A triangle in the magnetic field B = 2

The vertices are (0, 0), (6, 1) and (4, 4). Bound the lowest eigenvalue λ₁ of the continuum (−i∇ − A)², with curl A = B and hard walls.

Bounds, including that on |A|, are rounded outwards (lower ones down, upper ones up). Percentages come from the printed bounds.

The flux is 2×10/2π = 3.18 quanta. Take A = B(0.1x − 0.7y + 1.1, 0.3x − 0.1y − 0.8).

corner | A/B | squared
(0, 0) | (1.1, −0.8) | 1.85
(6, 1) | (1, 0.9) | 1.81
(4, 4) | (−1.3, 0) | 1.69

So |A| ≤ 1.37B, and by the triangle inequality no √λₙ moves faster than 1.37 per unit of B. If the bound so carried for level n exceeds Ritz value n − 1, Lehmann–Goerisch restores tight lower bounds below n. Each step thus spends at least one level. At B = 0, where Lehmann–Goerisch starts the chain from Liu's bound on a higher level, 2.4877 ≤ λ₁ ≤ 2.4878. Each row carries one bound to the next field, checks it against the Ritz value below it, and encloses λ₁ there.

at the old B | new B | carried bound | Ritz | λ₁
λ₂₉ ≥ 45.27 | 0.02 | (√45.27 − 0.0274)² ≥ 44.90 | λ₂₈ ≤ 43.93 | 2.487 to 2.488
λ₂₈ ≥ 43.48 | 0.04 | (√43.48 − 0.0274)² ≥ 43.11 | λ₂₇ ≤ 42.23 | 2.487 to 2.488
λ₂₇ ≥ 41.66 | 0.06 | (√41.66 − 0.0274)² ≥ 41.30 | λ₂₆ ≤ 40.75 | 2.488 to 2.489
λ₂₄ ≥ 39.32 | 0.08 | (√39.32 − 0.0274)² ≥ 38.97 | λ₂₃ ≤ 38.03 | 2.488 to 2.489
λ₂₃ ≥ 37.77 | 0.16 | (√37.77 − 0.1096)² ≥ 36.43 | λ₂₂ ≤ 35.83 | 2.491 to 2.492
λ₂₂ ≥ 35.61 | 0.26 | (√35.61 − 0.137)² ≥ 33.99 | λ₂₁ ≤ 33.61 | 2.496 to 2.497
λ₂₁ ≥ 33.40 | 0.3 | (√33.40 − 0.0548)² ≥ 32.76 | λ₂₀ ≤ 32.44 | 2.499 to 2.500
λ₂₀ ≥ 32.13 | 0.34 | (√32.13 − 0.0548)² ≥ 31.51 | λ₁₉ ≤ 31.11 | 2.502 to 2.503
λ₁₈ ≥ 30.39 | 0.46 | (√30.39 − 0.1644)² ≥ 28.60 | λ₁₇ ≤ 28.27 | 2.514 to 2.515
λ₁₇ ≥ 28.18 | 0.52 | (√28.18 − 0.0822)² ≥ 27.31 | λ₁₆ ≤ 27.14 | 2.521 to 2.522
λ₁₆ ≥ 26.98 | 0.6 | (√26.98 − 0.1096)² ≥ 25.85 | λ₁₅ ≤ 25.63 | 2.533 to 2.534
λ₁₅ ≥ 25.50 | 0.66 | (√25.50 − 0.0822)² ≥ 24.67 | λ₁₄ ≤ 24.33 | 2.542 to 2.543
λ₁₄ ≥ 24.27 | 0.82 | (√24.27 − 0.2192)² ≥ 22.15 | λ₁₃ ≤ 22.02 | 2.572 to 2.573
λ₁₃ ≥ 21.93 | 0.88 | (√21.93 − 0.0822)² ≥ 21.16 | λ₁₂ ≤ 20.89 | 2.585 to 2.586
λ₁₂ ≥ 20.85 | 0.98 | (√20.85 − 0.137)² ≥ 19.61 | λ₁₁ ≤ 19.53 | 2.608 to 2.609
λ₁₁ ≥ 19.43 | 1.06 | (√19.43 − 0.1096)² ≥ 18.47 | λ₁₀ ≤ 18.29 | 2.628 to 2.629
λ₁₀ ≥ 18.26 | 1.2 | (√18.26 − 0.1918)² ≥ 16.65 | λ₉ ≤ 16.47 | 2.668 to 2.669
λ₉ ≥ 16.44 | 1.38 | (√16.44 − 0.2466)² ≥ 14.50 | λ₈ ≤ 14.33 | 2.725 to 2.726
λ₈ ≥ 14.31 | 1.42 | (√14.31 − 0.0548)² ≥ 13.89 | λ₇ ≤ 13.82 | 2.739 to 2.740
λ₇ ≥ 13.80 | 1.64 | (√13.80 − 0.3014)² ≥ 11.65 | λ₆ ≤ 11.52 | 2.821 to 2.822
λ₆ ≥ 11.51 | 1.8 | (√11.51 − 0.2192)² ≥ 10.07 | λ₅ ≤ 9.990 | 2.887 to 2.888
λ₅ ≥ 9.986 | 1.96 | (√9.986 − 0.2192)² ≥ 8.648 | λ₄ ≤ 8.562 | 2.960 to 2.961
λ₄ ≥ 8.559 | 2 | (√8.559 − 0.0548)² ≥ 8.241 | λ₃ ≤ 6.565 | 2.97901 to 2.97902

After 23 steps with 676 quintic functions (6.9 s), 2.97901 ≤ λ₁ ≤ 2.97902, a width of 0.0020% of the magnetic shift, which is about 2.97902 − 2.4877 = 0.49132. Also 4.657 ≤ λ₂ ≤ 4.658 and 6.564 ≤ λ₃ ≤ 6.565. The Landau bound λ₁ ≥ B reaches 67% of λ₁, and the diamagnetic bound, which is the field-free 2.4877, reaches 84%. Uncertified, the field-free state has the position covariance C ≈ [0.361, 0.062; 0.062, 0.241], so its shift B² det C/tr C ≈ 0.553 in the best linear gauge is 1.13 times the true one.